Certified correlations of the spin-½ Heisenberg tetramerized chain

Each cell n ∈ ℤ has spins aₙ, bₙ, cₙ and dₙ of length ½ (ħ = 1), and

H = Σₙ [aₙ·bₙ + bₙ·cₙ + cₙ·dₙ − 0.5 dₙ·aₙ₊₁].

Bound the mean of O = aₙ·bₙ, averaged over n, in every ground state, and then other correlations.

Bounds, including those on probabilities, are rounded outwards (lower ones down, upper ones up). Widths and probabilities come from the printed bounds.

The spectrum of O runs from −0.75 to 0.25. A matrix-product state of bond dimension χ = 32 has energy at most U = −1.63977 per cell. A ground state of H is a trial state for H + tΣₙO, so if that operator's energy is at least L(t), then t⟨O⟩ ≥ L(t) − U.

For t = 0.25, that operator is the sum of the translates of

K = 0.1 a₁·b₁ + 1.15 a₂·b₂ + 0.5 b₁·c₁ + 0.5 b₂·c₂ + c₁·d₁ − 0.5 d₁·a₂.

The sectors of K begin at −1.813 for total spin ½, −1.729 for 3/2, −0.595 for 5/2 and 0.6875 for 7/2. So ⟨O⟩ ≥ (−1.813 + 1.63977)/0.25 ≥ −0.693.

For t = −0.5, take

K = 0.5 a₁·b₁ + b₁·c₁ + c₁·d₁ − 0.5 d₁·a₂.

The sectors of K begin at −1.338 for total spin ½, −1.038 for 3/2 and 0.5 for 5/2. The lowest is a root of 8λ³ + 12λ² − 2λ − 5. So ⟨O⟩ ≤ (−1.338 + 1.63977)/(−0.5) ≤ −0.603.

Averaged over translations, any state's density matrix on the consecutive sites c₁, d₁, a₂, b₂, c₂, d₂, a₃, b₃, c₃, d₃, a₄ (written c₁…a₄) has equal marginals on its first and last seven spins. Minimizing the energy over all such matrices, at round values of t picked with hindsight from the optimization below, gives:

t | L(t) | ⟨O⟩
−0.1 | −1.5736 | ≤ −0.661
−0.05 | −1.6067 | ≤ −0.661
−0.02 | −1.62660 | ≤ −0.658
0.02 | −1.65335 | ≥ −0.679
0.05 | −1.6735 | ≥ −0.675
0.1 | −1.7073 | ≥ −0.676

With t optimized for each side (in places only coarsely), and shown rounded, the interval closes as follows. Each row rests on separate certificates, which are not printed. Widths are fractions of the operator's spectral range.

best cluster tried of each length, by L(0) | L(0) | best t found (lower, upper) | ⟨O⟩ | width | time
a₁…a₂ | −1.659 | 1.0, −0.459 | −0.722 to −0.604 | 12% | 0.3 s
b₁…c₂ | −1.651 | 0.61, −0.37 | −0.701 to −0.606 | 9.5% | 0.05 s
a₁…c₂ | −1.6440 | 0.34, −0.245 | −0.691 to −0.632 | 5.9% | 0.07 s
a₁…d₂ | −1.6440 | 0.34, −0.245 | −0.691 to −0.632 | 5.9% | 0.1 s
a₁…a₃ | −1.64070 | 0.15, −0.1287 | −0.681 to −0.654 | 2.7% | 0.2 s
d₁…a₄ | −1.64012 | 0.11, −0.081 | −0.677 to −0.660 | 1.7% | 2 s
c₁…a₄ | −1.63995 | 0.057, −0.057 | −0.675 to −0.662 | 1.3% | 19 s

Without any U, c₁…a₄ allows −0.75 to 0.25; with U = −0.87499 (χ = 1), −0.75 to 0.207; with U = −1.555 (χ = 2), −0.746 to −0.491; with U = −1.6394 (χ = 4), −0.679 to −0.658.

The same method bounds other means. The last two columns, from the density matrix that gives L(0) and from the trial state, are uncertified.

operator | spectral range | proved on c₁…a₄ | width | at L(0) | trial state
aₙ·bₙ | 1 | −0.675 to −0.662 | 1.3% | −0.669 | −0.669
bₙ·cₙ | 1 | −0.269 to −0.247 | 2.2% | −0.258 | −0.258
dₙ·aₙ₊₁ | 1 | 0.081 to 0.096 | 1.5% | 0.089 | 0.088
aₙ·cₙ | 1 | 0.178 to 0.189 | 1.1% | 0.184 | 0.183
cₙ·aₙ₊₁ | 1 | −0.097 to −0.079 | 1.8% | −0.088 | −0.087
aₙ·dₙ | 1 | −0.257 to −0.235 | 2.2% | −0.246 | −0.246
bₙ·aₙ₊₁ | 1 | 0.029 to 0.047 | 1.8% | 0.038 | 0.036
cₙ·bₙ₊₁ | 1 | 0.062 to 0.077 | 1.5% | 0.070 | 0.069
aₙ·aₙ₊₁ | 1 | −0.061 to −0.040 | 2.1% | −0.051 | −0.048

These averages over n have consequences. The spins aₙ and bₙ are entangled for at least some n, as −0.662 < −0.25, the limit for separable states, and form a singlet with mean probability 91.2 to 92.5%.